A one-dimensional cluster A₂BC with contact forces

The real line holds two bosons A of mass 1, one particle B of mass 2 and one particle C of mass 1. H = Σpᵢ²/2mᵢ + Σgᵢⱼδ(xᵢ − xⱼ) over six pairs (ħ = 1), where g(AA) = −2, g(AB) = −1, g(AC) = −1 and g(BC) = −1. Is A₂BC stable, and where is the bottom E of its spectrum?

Decimal bounds, including those on the margin of stability, are rounded outwards (lower ones down, upper ones up). Percentages come from the printed bounds.

A pair of reduced mass μ has the cusp exp(−κ|x|), with κ = −μg: κ(AA) = 2 × 1/2 = 1, κ(AB) = 1 × 2/3 = 2/3, κ(AC) = 1 × 1/2 = 1/2 and κ(BC) = 1 × 2/3 = 2/3. So A₂ is bound at −½ × 1 × 2 = −1, AB is bound at −½ × 2/3 × 1 = −1/3, AC is bound at −½ × 1/2 × 1 = −1/4 and BC is bound at −½ × 2/3 × 1 = −1/3.

Hall–Post: the internal kinetic energy is the sum of the pairs' relative ones with weights (mᵢ + mⱼ)/5, and each weight divides that pair's energy. That gives E ≥ −1/(2/5) − 2 × (1/3)/(3/5) − 2 × (1/4)/(2/5) − (1/3)/(3/5) = −65/12 ≥ −5.4167.

Barta: E is at least the least Hψ/ψ of any positive ψ. The product ψ of the six cusps cancels every δ, and decays in each gap at the rate a = Σκ of the pairs spanning it. With vᵢ = −∂ᵢ ln ψ/mᵢ, the six orderings up to reflection have
ordering | a | v | Hψ/ψ = −Σ½mv² | probability
AABC | 13/6, 7/3, 5/3 | −13/6, −1/6, 1/3, 5/3 | −169/72 − 1/72 − 1/9 − 25/18 = −139/36 | 0.2054
AACB | 13/6, 7/3, 2 | −13/6, −1/6, 1/3, 1 | −169/72 − 1/72 − 1/18 − 1 = −41/12 | 0.1712
ABAC | 13/6, 17/6, 5/3 | −13/6, −1/3, 7/6, 5/3 | −169/72 − 1/9 − 49/72 − 25/18 = −163/36 | 0.1691
ABCA | 13/6, 17/6, 13/6 | −13/6, −1/3, 2/3, 13/6 | −169/72 − 1/9 − 2/9 − 169/72 = −181/36 | 0.1301
ACAB | 13/6, 17/6, 2 | −13/6, −2/3, 5/6, 1 | −169/72 − 2/9 − 25/72 − 1 = −47/12 | 0.1410
BAAC | 2, 17/6, 5/3 | −1, −5/6, 7/6, 5/3 | −1 − 25/72 − 49/72 − 25/18 = −41/12 | 0.1832
The least value, in ABCA, proves E ≥ −181/36 ≥ −5.0278. The probabilities go as 1/Πa, and averaging with their unrounded values gives E ≤ −25669/6456 ≤ −3.9759.

The v need not be a gradient. Squaring ∂ᵢ + mᵢvᵢ proves E ≥ −max Σ½mv² whenever the separation speeds of two neighbours, before and after their exchange, add up to at least −2g: 4 for AA, 2 for AB, 2 for AC and 2 for BC. The optimum rounds to this, with v reversed and negated in mirror images.
ordering | v | Σ½mv²
AABC | −2.22, −0.22, 0.41, 1.64 | 4.0013
AACB | −2.3, −0.3, 0.35, 1.12 | 4.00565
ABAC | −1.97, −0.36, 1.01, 1.69 | 4.00815
ABCA | −1.88, −0.36, 0.64, 1.96 | 4.0224
ACAB | −2.15, −0.72, 0.63, 1.11 | 4.001
BAAC | −1.15, −0.76, 1.24, 1.81 | 4.01815
In AABC, for instance, AA has 2 × 2 = 4, AB has 0.63 + 1.37 = 2 with ABAC and BC has 1.23 + 0.77 = 2 with AACB. Hence E ≥ −4.0224.

For an upper bound, let the rate in a gap depend freely on the two groups that it separates: a = 2.1 for A–ABC, 2.2 for B–A₂C, 1.7 for C–A₂B, 2.4 for A₂–BC and 2.8 for AB–AC.
ordering | probability, rounded to sum to 1 | v | Σ½mv² | contacts Σga
AABC | 0.2082 | −2.1, −0.3, 0.35, 1.7 | 3.818 | −4.2 − 2.4 − 1.7 = −8.3
AACB | 0.1608 | −2.1, −0.3, 0.2, 1.1 | 3.480 | −4.2 − 2.4 − 2.2 = −8.8
ABAC | 0.1784 | −2.1, −0.35, 1.1, 1.7 | 4.378 | −2.1 − 2.8 − 1.7 = −6.6
ABCA | 0.1444 | −2.1, −0.35, 0.7, 2.1 | 4.778 | −2.1 − 2.8 − 2.1 = −7
ACAB | 0.1379 | −2.1, −0.7, 0.6, 1.1 | 3.840 | −2.1 − 2.8 − 2.2 = −7.1
BAAC | 0.1703 | −1.1, −0.6, 1.1, 1.7 | 3.440 | −2.2 − 5.6 − 1.7 = −9.5
The unrounded entries give E ≤ −3.9876, and sums of 3, 8 and 24 such functions, with identical particles told apart and then symmetrized, give −3.9927, −3.9971 and −3.9980 (0.93 s).

Against E ≤ −3.9980, relative gaps are 35% for Hall–Post, 26% for Barta and 0.28% for the unrounded v, whose bound is −4.0093 (20 ms). Uncertified, the optimum's multipliers (and the trial state) give probability 0.205 (0.206) to AABC, 0.187 (0.181) to ABAC and 0.161 (0.170) to BAAC, the trial state's three likeliest orderings, while ⟨δ⟩ is 1.29 (1.28) for AA, 1.18 (1.18) for AB, 1.00 (0.99) for AC and 1.09 (1.10) for BC.

The same bound on the fragments gives thresholds of at least −2.1672 for C + A₂B, at least −1.8832 for B + A₂C, −4/3 for A₂ + BC, at least −1.2223 for A + ABC and −7/12 for AB + AC. So A₂BC is stable, by at least 1.8308, or about 46% of |E|.